Proving the ground-state spin of a seven-site cluster with nine bonds as a hopping varies

The seven sites have one orbital each, and the nine bonds are 1–2–3–4, 1–3, 2–4, 2–5, 3–5, 3–6 and 3–7. The Hamiltonian is H = −t Σ hᵢⱼ + U Σ nᵢ↑nᵢ↓, where hᵢⱼ = Σσ (c†ᵢσ cⱼσ + h.c.) hops along a bond. Here t = 1 and U = 12, so energies are in units of t.

Let H(λ) be this Hamiltonian with the hopping on 1–3, 3–4 and 3–5 multiplied by λ. E(S) is the finite model's lowest energy with seven electrons and total spin S. Which spin is lowest at each point of 0.2 ≤ λ ≤ 0.8?

Lower bounds are rounded down, intervals where the spin is proved are rounded inwards, and those that contain a crossing outwards. Percentages come from the printed intervals.

Values on a grid prove nothing in between, but each E is a minimum of functions linear in λ, and so is concave. It therefore lies above the chord through any two lower bounds, between their points, and below the straight line ⟨H(λ)⟩ of any one trial state, whose slope is that state's hopping energy on the scaled bonds per unit λ. The lower bounds below come from verified Cholesky factorizations (the numbers of multiplets are 784 for S = 1/2 and 392 for S = 3/2; 0.7 s in all), and the lines from the lowest state at each point, rounded upwards.

λ | E(1/2) ≥ | line above E(1/2) | E(3/2) ≥ | line above E(3/2) | other spins ≥
0.2 | −1.2704 | −1.264 − 0.0312λ | −1.2394 | −1.222 − 0.0861λ | −0.8560
0.48 | −1.2872 | −1.2408 − 0.0965λ | −1.2862 | −1.1582 − 0.2663λ | −0.8669
0.5 | −1.2892 | −1.2374 − 0.1035λ | −1.2917 | −1.1495 − 0.2841λ | −0.8685
0.8 | −1.3461 | −1.0862 − 0.3248λ | −1.4280 | −0.9035 − 0.6555λ | −0.9574

The lines above E(3/2) from λ = 0.5 and 0.8 meet at λ ≈ 0.6624, at a height of −1.3377. The nearest rival chord, under E(1/2), is at −1.3200 there and clears both ends too, so S = 3/2 on that whole interval. Between λ = 0.5 and 0.48, the chord under E(1/2) minus the line −1.1495 − 0.2841λ above E(3/2) goes from 0.00235 to −0.001332, which gives S = 3/2 from 0.5 down to 0.488. The points were chosen one at a time, each near the middle of a long stretch that was still open. Using every interval's chords and the lines from its two ends, they decide this much:

point added | proved | share of the range left open
0.2 and 0.8 | S = 1/2 on (0.2, 0.308); S = 3/2 on (0.646, 0.8) | 56%
0.5 | S = 1/2 on (0.2, 0.464); S = 3/2 on (0.49, 0.8) | 4.3%
0.48 | S = 1/2 on (0.2, 0.4851); S = 3/2 on (0.4871, 0.8) | 0.33%

The doublet and the quartet cross somewhere in 0.4851 ≤ λ ≤ 0.4871. At λ = 0.48 their lines' slopes are −0.0965 and −0.2663, so raising λ favours the quartet.